The curvature of the energy in N for the Bose–Hubbard model on a square

The bonds ⟨ij⟩ are 1–2, 1–4, 2–3, 3–4. N bosons have H = −Σ t(bᵢ†bⱼ + bⱼ†bᵢ) + Σ U nᵢ(nᵢ − 1)/2. With E(N) the lowest eigenvalue, is G = E(N + 1) + E(N − 1) − 2E(N) positive?
  (a) N = 2; t = 3; U = 20
  (b) N = 2; t = 1; U = 20
  (c) N = 2; t = 1; U = 1

Bounds are rounded outwards (lower ones down, upper ones up). Percentages come from the rounded numbers as printed.

(a) Take N = 1. Use the symmetric wavefunction ψ of the N positions, labelled by the sites' occupations. A hop from a site with n bosons then carries a factor n. No off-diagonal element is positive, so by Perron–Frobenius some ground state is nonnegative and has every symmetry. Up to the site permutations (1 2 3 4) and (1 3), the amplitudes (with their weights) are ψ₁ on 1000 (4). The weight w counts the configurations that share an amplitude, times N!/Π nᵢ!. H is symmetric for the squared norm Σ wψ², and ⟨H⟩ = Σ wψ(Hψ)/Σ wψ². On the amplitudes, H acts as
  (Hψ)₁ = −6ψ₁
So E(1) = −6.

Take N = 2. The amplitudes (with their weights) are ψ₁ on 2000 (4), ψ₂ on 1100 (8), ψ₃ on 1010 (4). Now
  (Hψ)₁ = 20ψ₁ − 12ψ₂
  (Hψ)₂ = −6ψ₁ − 6ψ₃
  (Hψ)₃ = −12ψ₂
For any positive ψ, the lowest level is a weighted average of the entry-by-entry ratios Hψ/ψ, as the overlap of ψ with that nonnegative ground state shows. So the least ratio is a lower bound (Barta), while ⟨H⟩ is an upper bound. ψ = (9, 22, 27) gives Hψ = (−84, −216, −264), with ratios of about −9.33, −9.82, −9.78. The least gives E(2) ≥ −108/11 ≥ −9.8182, and ⟨H⟩ = (−3024 − 38016 − 28512)/(324 + 3872 + 2916) = −1242/127 ≤ −9.7795.

Take N = 3. The amplitudes (with their weights) are ψ₁ on 3000 (4), ψ₂ on 2100 (24), ψ₃ on 2010 (12), ψ₄ on 1110 (24). Now
  (Hψ)₁ = 60ψ₁ − 18ψ₂
  (Hψ)₂ = −3ψ₁ + 14ψ₂ − 3ψ₃ − 6ψ₄
  (Hψ)₃ = −6ψ₂ + 20ψ₃ − 12ψ₄
  (Hψ)₄ = −6ψ₂ − 6ψ₃ − 6ψ₄
ψ = (3, 11, 16, 35) gives Hψ = (−18, −113, −166, −372), with ratios of about −6, −10.27, −10.375, −10.63. The least gives E(3) ≥ −372/35 ≥ −10.6286, and ⟨H⟩ = (−216 − 29832 − 31872 − 312480)/(36 + 2904 + 3072 + 29400) = −2400/227 ≤ −10.5726.

Hence G ≥ −10.6286 − 6 − 2·(−9.7795) = 2.9304 and G ≤ −10.5726 − 6 − 2·(−9.8182) = 3.0638, a range of 4.5% of the uncertified numerical value 2.986. So G > 0, and at any chemical potential μ strictly between −3.7795 and −0.8491, E − μN is lower at N = 2 than at 1 or 3.

(b) Take N = 1. Up to the site permutations (1 2 3 4) and (1 3), the amplitudes (with their weights) are ψ₁ on 1000 (4). Now
  (Hψ)₁ = −2ψ₁
So E(1) = −2.

Take N = 2. The amplitudes (with their weights) are ψ₁ on 2000 (4), ψ₂ on 1100 (8), ψ₃ on 1010 (4). Now
  (Hψ)₁ = 20ψ₁ − 4ψ₂
  (Hψ)₂ = −2ψ₁ − 2ψ₃
  (Hψ)₃ = −4ψ₂
ψ = (5, 28, 37) gives Hψ = (−12, −84, −112), with ratios of about −2.4, −3, −3.03. The least gives E(2) ≥ −112/37 ≥ −3.0271, and ⟨H⟩ = (−240 − 18816 − 16576)/(100 + 6272 + 5476) = −4454/1481 ≤ −3.0074.

Take N = 3. The amplitudes (with their weights) are ψ₁ on 3000 (4), ψ₂ on 2100 (24), ψ₃ on 2010 (12), ψ₄ on 1110 (24). Now
  (Hψ)₁ = 60ψ₁ − 6ψ₂
  (Hψ)₂ = −ψ₁ + 18ψ₂ − ψ₃ − 2ψ₄
  (Hψ)₃ = −2ψ₂ + 20ψ₃ − 4ψ₄
  (Hψ)₄ = −2ψ₂ − 2ψ₃ − 2ψ₄
ψ = (1, 4, 7, 37) gives Hψ = (36, −10, −16, −96), with ratios of about 36, −2.5, −2.29, −2.59. The least gives E(3) ≥ −96/37 ≥ −2.5946, and ⟨H⟩ = (144 − 960 − 1344 − 85248)/(4 + 384 + 588 + 32856) ≤ −2.5835.

Hence G ≥ −2.5946 − 2 − 2·(−3.0074) = 1.4202 and G ≤ −2.5835 − 2 − 2·(−3.0271) = 1.4707, a range of 3.5% of the numerical value 1.429. So G > 0, and at any chemical potential μ strictly between −1.0074 and 0.4128, E − μN is lower at N = 2 than at 1 or 3.

(c) Take N = 1. Up to the site permutations (1 2 3 4) and (1 3), the amplitudes (with their weights) are ψ₁ on 1000 (4). Now
  (Hψ)₁ = −2ψ₁
So E(1) = −2.

Take N = 2. The amplitudes (with their weights) are ψ₁ on 2000 (4), ψ₂ on 1100 (8), ψ₃ on 1010 (4). Now
  (Hψ)₁ = ψ₁ − 4ψ₂
  (Hψ)₂ = −2ψ₁ − 2ψ₃
  (Hψ)₃ = −4ψ₂
ψ = (31, 37, 39) gives Hψ = (−117, −140, −148), with ratios of about −3.77, −3.78, −3.79. The least gives E(2) ≥ −148/39 ≥ −3.7949, and ⟨H⟩ = (−14508 − 41440 − 23088)/(3844 + 10952 + 6084) ≤ −3.7852.

Take N = 3. The amplitudes (with their weights) are ψ₁ on 3000 (4), ψ₂ on 2100 (24), ψ₃ on 2010 (12), ψ₄ on 1110 (24). Now
  (Hψ)₁ = 3ψ₁ − 6ψ₂
  (Hψ)₂ = −ψ₁ − ψ₂ − ψ₃ − 2ψ₄
  (Hψ)₃ = −2ψ₂ + ψ₃ − 4ψ₄
  (Hψ)₄ = −2ψ₂ − 2ψ₃ − 2ψ₄
ψ = (15, 20, 22, 25) gives Hψ = (−75, −107, −118, −134), with ratios of about −5, −5.35, −5.36, −5.36. The least gives E(3) ≥ −59/11 ≥ −5.3637, and ⟨H⟩ = (−4500 − 51360 − 31152 − 80400)/(900 + 9600 + 5808 + 15000) ≤ −5.3472.

Hence G ≥ −5.3637 − 2 − 2·(−3.7852) = 0.2067 and G ≤ −5.3472 − 2 − 2·(−3.7949) = 0.2426, a range of 16% of the numerical value 0.223. So G > 0, and at any chemical potential μ strictly between −1.7852 and −1.5785, E − μN is lower at N = 2 than at 1 or 3.